Relaxation rate of a kinetically constrained three-state chain

In equilibrium the sites of an infinite chain independently hold 0, 1 or 2, with probabilities 1/3, 1/3 and 1/3. Site i is redrawn at rate 1 in the surroundings 0·0, 0·1, 1·0, 1·2, 2·0, 2·1 and at rate 2 in the surroundings 1·1, 2·2 (the dot is site i), and is frozen otherwise. Bound the generator's gap Δ.

All bounds are rounded outwards (lower ones down, upper ones up). The percentage width comes from the printed bounds, as does the percentage after “at least”, which is rounded down.

Minus the generator is H = Σhᵢ, where hᵢ = g(1 − average over site i), and the rate g depends on the context, which is written with a dot for that site. A site with 1 on its right is always mobile, so that string can spread to free any site, and only constants are invariant.

On 2 free sites (in parentheses) between fixed ones, the slowest blocks of H are
0(00,01,02,10,11,12,20,21,22)0: [[4,−1,−1,−1,0,0,−1,0,0], [−1,4,−1,0,−1,0,0,−1,0], [−1,−1,2,0,0,0,0,0,0], [−1,0,0,4,−1,−1,−1,0,0], [0,−1,0,−1,4,−1,0,−1,0], [0,0,0,−1,−1,2,0,0,0], [−1,0,0,−1,0,0,4,−1,−1], [0,−1,0,0,−1,0,−1,4,−1], [0,0,0,0,0,0,−1,−1,2]]/3, characteristic polynomial x(x − 1)²(x − 2)²(3x² − 6x + 2)², eigenvalues 0, (3 − √3)/3 (×2), 1 (×2), (3 + √3)/3 (×2), 2 (×2)
0(00,01,02,10,11,12,20,21,22)1: [[4,−1,−1,−1,0,0,−1,0,0], [−1,4,−1,0,−1,0,0,−1,0], [−1,−1,2,0,0,0,0,0,0], [−1,0,0,6,−2,−2,−1,0,0], [0,−1,0,−2,6,−2,0,−1,0], [0,0,0,−2,−2,4,0,0,0], [−1,0,0,−1,0,0,4,−1,−1], [0,−1,0,0,−1,0,−1,4,−1], [0,0,0,0,0,0,−1,−1,2]]/3, characteristic polynomial x(x − 2)(3x² − 6x + 2)(3x² − 12x + 10)(9x³ − 36x² + 40x − 12), eigenvalues 0, (3 − √3)/3, 0.489, 1.16, (6 − √6)/3, …

A short certificate, checked exactly, is M = 0.52{h₁,h₂} + 0.48{h₂,h₃} + {h₁,h₃} + ΣᵢΣ_P aᵢ(P) g(P) Pᵢ ≥ 0, where h = Σg(P) P, with one projector P for each context:
context | g | a₁, a₂, a₃ | g − Σa
0·0 | 1 | 0.32, 0.51, −0.12 | 0.29
0·1 | 1 | 0.46, 0.5, −0.25 | 0.29
1·0 | 1 | 0.3, 0.2, 0.21 | 0.29
1·1 | 2 | 0.6, 0.55, 0.56 | 0.29
1·2 | 1 | −0.2, 0.47, 0.44 | 0.29
2·0 | 1 | 0.3, 0.14, 0.27 | 0.29
2·1 | 1 | 0.2, 0.2, 0.31 | 0.29
2·2 | 2 | 0, 1.1, 0.61 | 0.29
The anticommutators have total weight 1 at each distance up to 2, as in H², and farther terms commute and have products ≥ 0. So the translates of M add up to at most H² − 0.29H, and Δ ≥ 0.29.

Upper bounds. A test function Σₓe^(ikx)uₓ gives Δ ≤ f/S, its Dirichlet form over its variance, per site. Below, [w] is 1 where the string w occurs and 0 elsewhere. For u = [02] at k = π, f sums probability × rate × |change|² over one direction of each move that contributes: 0(2→0)0 1/27 × 1/3 × 1; 0(2→0)1 1/27 × 1/3 × 1; 0(2→1)0 1/27 × 1/3 × 1; 0(2→1)1 1/27 × 1/3 × 1; 1(1→0)2 1/27 × 1/3 × 1; 1(2→0)2 1/27 × 1/3 × 1; 2(1→0)2 1/27 × 2/3 × 1; 2(2→0)2 1/27 × 2/3 × 1. S is the Fourier sum of the covariances at all distances. The best few distinct bounds from each length of string, with k the best multiple of π/2 or π/3 for each u:
u | mean | covariance at distance 0, 1, … | k | S | f | Δ ≤
[0] | 1/3 | 2/9 | 0 | 2/9 | 20/81 | 10/9
[00] | 1/9 | 8/81, 2/81 | 0 | 4/27 | 14/81 | 7/6
[02] | 1/9 | 8/81, −1/81 | π | 10/81 | 10/81 | 1
[002] | 1/27 | 26/729, −1/729, −1/729 | π | 26/729 | 28/729 | 14/13
[022] | 1/27 | 26/729, −1/729, −1/729 | π | 26/729 | 38/729 | 19/13
Optimizing u on 1, 2, 3, 4, 5 sites (2, 6, 18, 54, 162 parameters, 0.1 s) gives Δ ≤ 10/9, 0.863, 0.645, 0.6187, 0.6174 at k = 0, π, π, π, π.

Lower bounds. Let εₘ be the least nonzero level of m consecutive terms with the worst fixed boundary. Terms more than 1 apart commute, so their products are ≥ 0, and ‖h‖ ≤ 2. Squaring the block and adding its translates, as Knabe did, then gives Δ ≥ (mεₘ − 2)/(m − 1), which no length below makes positive. Gosset and Mozgunov's weights j(m + 1 − j) on the terms give (35/32)(ε₅ − 2/7) at m = 5. More flexibly, a semidefinite program makes Σᵢⱼhᵢhⱼ/(m − |i − j|) − γΣhᵢ/m + Y⊗1 − 1⊗Y ≥ 0 on the block, where Y acts on the excited states of m − 1 terms, within each class of strings that they connect. Over all translates Y cancels and only distant products are missing, so H² ≥ γH and Δ ≥ γ.
m | largest matrix | εₘ ≥ | that boundary | Gosset–Mozgunov | unknowns in Y | γ | seconds
2 | 9 | 0.4226 | 0…0 | none | 24 | 0.113 | 0.04
3 | 27 | 0.2556 | 0…2 | none | 316 | 0.513 | 0.1
4 | 81 | 0.2885 | 0…2 | none | 3159 | 0.6149 | 5
5 | 243 | 0.2953 | 0…2 | 0.0104 | – | not run | 0.2

What mattered at m = 3. Each version of that inequality is limited by a worst block state (uncertified), whose products at distance 0, 1, … add up to about the best γ, in units of its energy. With Y = 0 it has 28, 50, 22% of its energy on successive terms, whereas Y forces equal shares.
version | % of its energy in the leading contexts | products by distance | γ
Y = 0 | 0·0: 28, 2·2: 22, 1·2: 21, 0·1: 20, the rest: 9 | 1.238, −1.449, 0.001 | none
no products beyond distance 1 | 0·0: 19, 0·1: 18, 2·2: 17, 1·2: 17, the rest: 29 | 1.197, −0.909 | 0.287
full | 1·2: 18, 0·0: 17, 0·1: 17, 2·0: 15, the rest: 33 | 1.169, −0.785, 0.130 | 0.513

So 0.6149 ≤ Δ ≤ 0.6174, a width of 0.40% of the upper bound. The level ε₅ ≤ 0.2954, with 25, 53, 20, 2, <1% of its energy on successive terms, lies at least 51% below Δ: the ends put it inside the bulk gap.